A two-dimensional exciton on an ionized donor in a cavity of radius 1.5: a lower bound from the local energy, built term by term

Particles 1 and 2 move in the xy plane with masses 1 and 1 and charges −1 and 1, around a fixed particle 3 of charge 1. The distances of 1 and 2 from 3 are a and b, and from each other u. Throughout, ∇² stands for Σ∇ᵢ²/mᵢ and ∇f·∇g for Σ∇ᵢf·∇ᵢg/mᵢ, summed over the moving particles. A hard wall confines them to a ≤ 1.5 and b ≤ 1.5. E is the ground-state energy. In units with ħ = 1, in which the Coulomb energy of unit charges at unit distance is 1,
  H = −∇²/2 + V, with V = −1/a + 1/b − 1/u.
A large variational calculation gives E ≈ −0.6423 (computed). The task is to prove a lower bound without a basis set.

The configurations are |a − b| ≤ u ≤ a + b, with a ≤ 1.5 and b ≤ 1.5. The cosines of the triangle's angles at 1, 2 and 3 are c₁ = (a² + u² − b²)/(2au), c₂ = (b² + u² − a²)/(2bu) and c = (a² + b² − u²)/(2ab). The lowest state is unique and has no nodes, so it is a function of a, b and u. With Δ = ∇²,
  |∇a|² = 1, |∇b|² = 1, |∇u|² = 2, ∇a·∇b = 0, ∇a·∇u = c₁, ∇b·∇u = c₂, Δa = 1/a, Δb = 1/b, Δu = 2/u.

The local energy of φ = exp(−S) is
  W = Hφ/φ = V + ΔS/2 − |∇S|²/2.
For any state ψ of this form, integration by parts gives ⟨ψ|H − W|ψ⟩ = ∫|∇ψ − ψ∇φ/φ|²/2 ≥ 0, so E ≥ inf W (Barta's inequality). Here S must be finite inside the region. It may have cusps, but no kink across a surface, which would add a delta function to W. W is concave in the coefficients of S, so optimizing them is a convex problem with one constraint for each configuration, and only a few constraints are active. Adding a multiple of f to S changes W at the rate Δf/2 − ∇S·∇f. It can raise the best bound by at most its coefficient times the sum of these rates, weighted by the active constraints' Lagrange multipliers. Limits are for ε → 0⁺. Where W diverges, the constraint is that its leading coefficient is not negative, and the rates are those of that coefficient. The rates use the printed coefficients. Multipliers and optimized values are only computed. The multipliers add up to 1, apart from those where W diverges, and negligible ones are left out. “Proved” means that W ≥ the bound, with its denominators cleared, was verified rigorously for all configurations by Bernstein subdivision. Proved bounds are rounded down, and the gaps and their percentages come from the bounds and E as printed.

Start with S = αa + βb + γu + δ ln(2.25 − a²) + η ln(2.25 − b²), for which
  W = (α − 2)/(2a) + (β + 2)/(2b) + (γ − 1)/u − γ² − 2δ/(2.25 − a²) − 2δa²/(2.25 − a²)² − 2η/(2.25 − b²) − 2ηb²/(2.25 − b²)² − (α − 2δa/(2.25 − a²))²/2 − (β − 2ηb/(2.25 − b²))²/2 − γc₁(α − 2δa/(2.25 − a²)) − γc₂(β − 2ηb/(2.25 − b²)).
With η = −1, δ = 0, γ = 1, β = −0.7 and α = 2, E ≥ −2.9 is proved, which leaves a gap of 2.3 to the computed E.
At the optimum, the active constraints are:
  (1) a = 0.91, b = 0.88, u = 1.79 (in line on opposite sides of 3): multiplier 0.7
  (2) a = 1, b = 0.5, u = 0.5 (in line on the same side of 3): multiplier 0.3
  (3) a = ε, b = 1 + ε, u = 1 (particle 1 at 3, in line on the same side of 3): εW → α/2 − 1, multiplier 4.9
  (4) a = 1, b = 1, u = ε (particles 1 and 2 together): εW → γ − 1, multiplier 3.4
  (5) a = 1.5 − ε, b = 1 − ε, u = 1 (particle 1 at the wall, 41° apart as seen from 3): ε²W → −δ²/2 − δ/2, multiplier 3.4
  (6) a = 1 − ε, b = 1.5 − ε, u = 1 (particle 2 at the wall, 41° apart as seen from 3): ε²W → −η²/2 − η/2, multiplier 1.4
Constraint (1) lies on a = b + ℓ, u = 2b + ℓ for some ℓ, where
  W = (β + 2)/(2b) + (γ − 1)/(2b + ℓ) − 8δ/((3 + 2b + 2ℓ)(3 − 2b − 2ℓ)) − 32δ(b + ℓ)²/((3 + 2b + 2ℓ)²(3 − 2b − 2ℓ)²) − 8η/(9 − 4b²) − 32ηb²/(9 − 4b²)² + (α − 2)/(2(b + ℓ)) − (α + γ − 8δ(b + ℓ)/((3 + 2b + 2ℓ)(3 − 2b − 2ℓ)))²/2 − (β + γ − 8ηb/(9 − 4b²))²/2.

Each new term comes from a scan of simple ones, with constants sized from the variational wave function. Every candidate in turn is added, with all the coefficients roughly optimized, and one is picked by how much of the gap it closes, with a penalty for a long Δf. The other candidates shown are sampled afterwards, favouring those that gain, but leaving out any that beat it or nearly tie. Pairs of the candidates shown are tried too, though some may be skipped. A pair is kept only if it looks clearly better than those tried that include the term picked and have no tiny coefficient. The search also tries dropping a term that it added earlier, or changing any constant in it. These tries are reported only when they are adopted.

Round 1. About 190 candidates are tried for a term ζf, including these:
  f = ln(0.3 + a² + b²), Δf = 8/(0.3 + a² + b²) − 4a²/(0.3 + a² + b²)² − 4b²/(0.3 + a² + b²)².
  f = ln(1 + a² + b²), Δf = 8/(1 + a² + b²) − 4a²/(1 + a² + b²)² − 4b²/(1 + a² + b²)².
  f = a(b − u)/(0.5 + b + u).
  f = u²/(1 + a + b), Δf = 8/(1 + a + b) − u²/(a(1 + a + b)²) − u²/(b(1 + a + b)²) − 4u(c₁ + c₂)/(1 + a + b)² + 4u²/(1 + a + b)³.
  f = ln(1 + a² + u²), Δf = 4(3 + a² + b²)/(1 + a² + u²)².
With all the coefficients optimized again:
  f | rates at (1), (2), (3), (4), (5), (6) | weighted sum | best ζ | bound
  ln(0.3 + a² + b²) | −3.0, −1.6, 0, 0, 0, 0 | −2.6 | −0.099 | −2.77
  ln(1 + a² + b²) | −2.0, −0.85, 0, 0, 0, 0 | −1.7 | no gain (meaning under about 1% of what is left to gain)
  a(b − u)/(0.5 + b + u) | 0.90, 2.7, 0, −1.1, 0, 0 | −2.3 | no gain
  u²/(1 + a + b) | −3.6, −0.036, −0.13, 0, 0, 0 | −3.2 | −0.59 | −2.16
  ln(1 + a² + u²) | −3.9, −2.9, 0, 0, 0, 0 | −3.6 | −0.80 | −2.09
Keep ln(1 + a² + u²), so that S = αa + βb + γu + δ ln(2.25 − a²) + η ln(2.25 − b²) + ζ ln(1 + a² + u²).
With ζ = −0.8, η = −0.9, δ = −0.08, γ = 1.1, β = 0.04 and α = 2.17, E ≥ −2.14 is proved, which leaves a gap of 1.5.
At the optimum, the active constraints are:
  (1) a = 0.095, b = 0.407, u = 0.502 (in line on opposite sides of 3): multiplier 0.39
  (2) a = 0.509, b = 0.404, u = 0.105 (in line on the same side of 3): multiplier 0.29
  (3) a = 1.24, b = 1.18, u = 2.42 (in line on opposite sides of 3): multiplier 0.25
  (4) a = 0.31, b = 0.51, u = 0.35 (42° apart as seen from 3): multiplier 0.07

Round 2. About 180 candidates are tried for a term κf, including these:
  f = (u − a)²/(2 + b)², Δf = −2(u − a)/(a(2 + b)²) + 4(u − a)/(u(2 + b)²) + 2(3 − 2c₁)/(2 + b)² − 2(u − a)²/(b(2 + b)³) − 8c₂(u − a)/(2 + b)³ + 6(u − a)²/(2 + b)⁴.
  f = (b − u)/(5 + b + u), Δf = 1/(b(5 + b + u)) − 2/(u(5 + b + u)) − (b − u)/(b(5 + b + u)²) − 2(b − u)/(u(5 + b + u)²) + 2/(5 + b + u)² + 2(3 + 2c₂)(b − u)/(5 + b + u)³.
  f = au/(a + b + u), Δf = (a⁴ + 2a³b − 2a³u + 2a²b² − 2ab²u − b⁴ + 2b²u² + bu³)/(abu(a + b + u)²).
  f = bu/(5 + b + u), Δf = 2b/(u(5 + b + u)) + u/(b(5 + b + u)) + 2c₂/(5 + b + u) − 2b(3 + c₂)/(5 + b + u)² − u(3 + 2c₂)/(5 + b + u)² + 2bu(3 + 2c₂)/(5 + b + u)³.
  f = (a − b)/(1 + a + b), Δf = −(1 + 3a + 3b + 2a² + 2b²)(a − b)/(ab(1 + a + b)³).
  f = (a − b)/(3 + a + b), Δf = −(9 + 9a + 9b + 2a² + 2b²)(a − b)/(ab(3 + a + b)³).
  f = (a − b)²/(2 + u), Δf = 2(a − b)/(a(2 + u)) − 2(a − b)/(b(2 + u)) + 4/(2 + u) − 2(a − b)²/(u(2 + u)²) + 4(a − b)(c₂ − c₁)/(2 + u)² + 4(a − b)²/(2 + u)³.
With all the coefficients optimized again:
  f | rates at (1), (2), (3), (4) | weighted sum | best κ | bound
  (u − a)²/(2 + b)² | −0.52, −1.1, −0.50, 0.55 | −0.61 | −1.0 | −1.69
  (b − u)/(5 + b + u) | 0.32, −0.88, 0.20, −0.24 | −0.097 | −4.3 | −1.86
  au/(a + b + u) | 1.2, 2.7, −1.3, −0.33 | 0.90 | 0.72 | −1.58
  bu/(5 + b + u) | 0.053, 0.30, −1.2, 0.20 | −0.18 | −0.67 | −2.00
  (a − b)/(1 + a + b) | 1.8, −1.7, 0.11, −0.080 | 0.23 | 1.2 | −1.98
  (a − b)/(3 + a + b) | 0.74, −0.86, 0.064, −0.012 | 0.054 | 5.6 | −1.96
  (a − b)²/(2 + u) | 0.24, 0.51, 0.46, 0.78 | 0.41 | 0.29 | −1.99
Keep au/(a + b + u), so that S = αa + βb + γu + δ ln(2.25 − a²) + η ln(2.25 − b²) + ζ ln(1 + a² + u²) + κau/(a + b + u).
With κ = 0.7, ζ = −0.32, η = −0.99, δ = −0.06, γ = 0.72, β = −0.2 and α = 1.77, E ≥ −1.63 is proved, which leaves a gap of 0.99.
At the optimum, the active constraints are:
  (1) a = 0.127, b = 0.549, u = 0.676 (in line on opposite sides of 3): multiplier 0.3995
  (2) a = 1.17, b = 0.96, u = 2.13 (in line on opposite sides of 3): multiplier 0.28
  (3) a = 0.4, b = 0.42, u = 0.17 (24° apart as seen from 3): multiplier 0.26
  (4) a = 0.12, b = 0.195, u = 0.075 (in line on the same side of 3): multiplier 0.06
  (5) a = 1.38, b = 1.48, u = 0.1 (in line on the same side of 3): multiplier 0.0005

Round 3. About 180 candidates are tried for a term νf, including these:
  f = b², Δf = 4.
  f = a², Δf = 4.
  f = bu/(5 + b + u).
  f = au, Δf = 2a/u + u/a + 2c₁.
  f = ln(0.5 + (a − b)²), Δf = 2(a − b)/(a(0.5 + (a − b)²)) − 2(a − b)/(b(0.5 + (a − b)²)) + 4/(0.5 + (a − b)²) − 8(a − b)²/(0.5 + (a − b)²)².
  f = b²/(2 + a + b + u), Δf = 4/(2 + a + b + u) − b²/(a(2 + a + b + u)²) − 2b²/(u(2 + a + b + u)²) − b(5 + 4c₂)/(2 + a + b + u)² + 4b²(2 + c₁ + c₂)/(2 + a + b + u)³.
  f = b²/(0.5 + a + b + u), Δf = 4/(0.5 + a + b + u) − b²/(a(0.5 + a + b + u)²) − 2b²/(u(0.5 + a + b + u)²) − b(5 + 4c₂)/(0.5 + a + b + u)² + 4b²(2 + c₁ + c₂)/(0.5 + a + b + u)³.
With all the coefficients optimized again:
  f | rates at (1), (2), (3), (4), (5) | weighted sum | best ν | bound
  b² | 1.1, −1.4, 1.6, 1.7, −150 | 0.49 | 0.12 | −1.55
  a² | 1.4, −4.3, 0.62, 1.8, −0.61 | −0.38 | −0.16 | −1.56
  bu/(5 + b + u) | −0.038, −0.60, 0.33, 0.68, −9.2 | −0.061 | −0.42 | −1.56
  au | 1.7, −8.5, 1.6, 0.86, −55 | −1.3 | −0.12 | −1.51
  ln(0.5 + (a − b)²) | −0.23, 2.3, 4.1, 3.4, −15 | 1.8 | 0.054 | −1.53
  b²/(2 + a + b + u) | 0.21, −0.11, 0.37, 0.46, −22 | 0.17 | 2.1 | −1.35
  b²/(0.5 + a + b + u) | 0.38, −0.084, 0.52, 0.25, −26 | 0.27 | 0.88 | −1.45
Keep b²/(2 + a + b + u), so that S = αa + βb + γu + δ ln(2.25 − a²) + η ln(2.25 − b²) + ζ ln(1 + a² + u²) + κau/(a + b + u) + νb²/(2 + a + b + u).
With ν = 2, κ = 0.7, ζ = −0.4, η = −0.94, δ = −0.1, γ = 0.83, β = −0.878 and α = 1.85, E ≥ −1.38 is proved, which leaves a gap of 0.74.
At the optimum, the active constraints are:
  (1) a = 1.17, b = 0.89, u = 2.06 (in line on opposite sides of 3): multiplier 0.33
  (2) a = 0.118, b = 0.462, u = 0.58 (in line on opposite sides of 3): multiplier 0.29
  (3) a = 0.24, b = 0.48, u = 0.33 (39° apart as seen from 3): multiplier 0.2
  (4) a = 0.49, b = 0.31, u = 0.18 (in line on the same side of 3): multiplier 0.1
  (5) a = 1.13, b = 1.28, u = 0.15 (in line on the same side of 3): multiplier 0.08
  (6) a = ε, b = 1.9ε, u = 0.9ε (both at 3, in line on the same side of 3): εW → α/2 + 5β/19 + 10γ/9 − 2596κ/61731 − 271/171, multiplier 0.39
  (7) a = 0.001ε², b = 1.5 − ε + 0.001ε², u = 1.5 − ε + 0.002ε² (particle 1 at 3, particle 2 at the wall, in line on opposite sides of 3): ε²W → −η²/2 + 500α − η/2 + 250κ − 45ν − 1000, multiplier 0.00033
  (8) a = 1.5 − ε − 0.001ε², b = 1.5 − ε, u = 0.001ε² (particles 1 and 2 together, both at the wall): ε²W → −δ²/2 − η²/2 + 1000γ − δ/2 − η/2 + 500κ − 90ν − 1000, multiplier 0.00032

Round 4. About 180 candidates are tried for a term τf, including these:
  f = u³, Δf = 18u.
  f = ln(2 + u²), Δf = 16/(2 + u²)².
  f = (a² − b²)²/(2 + u), Δf = 8a²/(2 + u) + 8b²/(2 + u) − 2(a² − b²)²/(u(2 + u)²) − 8ac₁(a² − b²)/(2 + u)² + 8bc₂(a² − b²)/(2 + u)² + 4(a² − b²)²/(2 + u)³.
  f = a²u², Δf = 8a² + 4u² + 8auc₁.
  f = (b − u)/(5 + b + u).
  f = (u − a)²/(2 + b)².
  f = bu/(1 + b + u), Δf = 2b/(u(1 + b + u)) + u/(b(1 + b + u)) + 2c₂/(1 + b + u) − 2b(3 + c₂)/(1 + b + u)² − u(3 + 2c₂)/(1 + b + u)² + 2bu(3 + 2c₂)/(1 + b + u)³.
With all the coefficients optimized again:
  f | best τ | bound
  u³ | −0.020 | −1.25
  ln(2 + u²) | −0.18 | −1.33
  (a² − b²)²/(2 + u) | 0.061 | −1.33
  a²u² | −0.028 | −1.22
  (b − u)/(5 + b + u) | −2.5 | −1.28
  (u − a)²/(2 + b)² | −0.86 | −1.24
  bu/(1 + b + u) | no gain
Keep a²u², so that S = αa + βb + γu + δ ln(2.25 − a²) + η ln(2.25 − b²) + ζ ln(1 + a² + u²) + κau/(a + b + u) + νb²/(2 + a + b + u) + τa²u².
With τ = −0.03, ν = 2, κ = 0.7, ζ = −0.4, η = −0.93, δ = −0.32, γ = 0.83, β = −0.79 and α = 1.83, E ≥ −1.25 is proved, which leaves a gap of 0.61.

So far, S = 1.83a − 0.79b + 0.83u − 0.32 ln(2.25 − a²) − 0.93 ln(2.25 − b²) − 0.4 ln(1 + a² + u²) + 0.7au/(a + b + u) + 2b²/(2 + a + b + u) − 0.03a²u²
gives E ≥ −1.25. The gap is 27% of the first one. Optimized, all the terms give −1.22, and leaving out one that was added earlier would give:
  without ln(1 + a² + u²): −2.22
  without au/(a + b + u): −1.54
  without b²/(2 + a + b + u): −1.45

The search went further. Those steps are left out, as each gained little or was not proved, but they did lead to a better bound. The best one proved is E ≥ −1.09, which leaves a gap of 0.45, and comes from
  S = 1.904a − 1.33b + 0.91u − 0.33 ln(2.25 − a²) − 0.97 ln(2.25 − b²) − 0.32 ln(1 + a² + u²) + 0.2au/(a + b + u) + 2b²/(2 + a + b + u) − 0.04a²u² − 0.1(u − a)²/(0.2 + b) + 0.3 ln(0.5 + b²).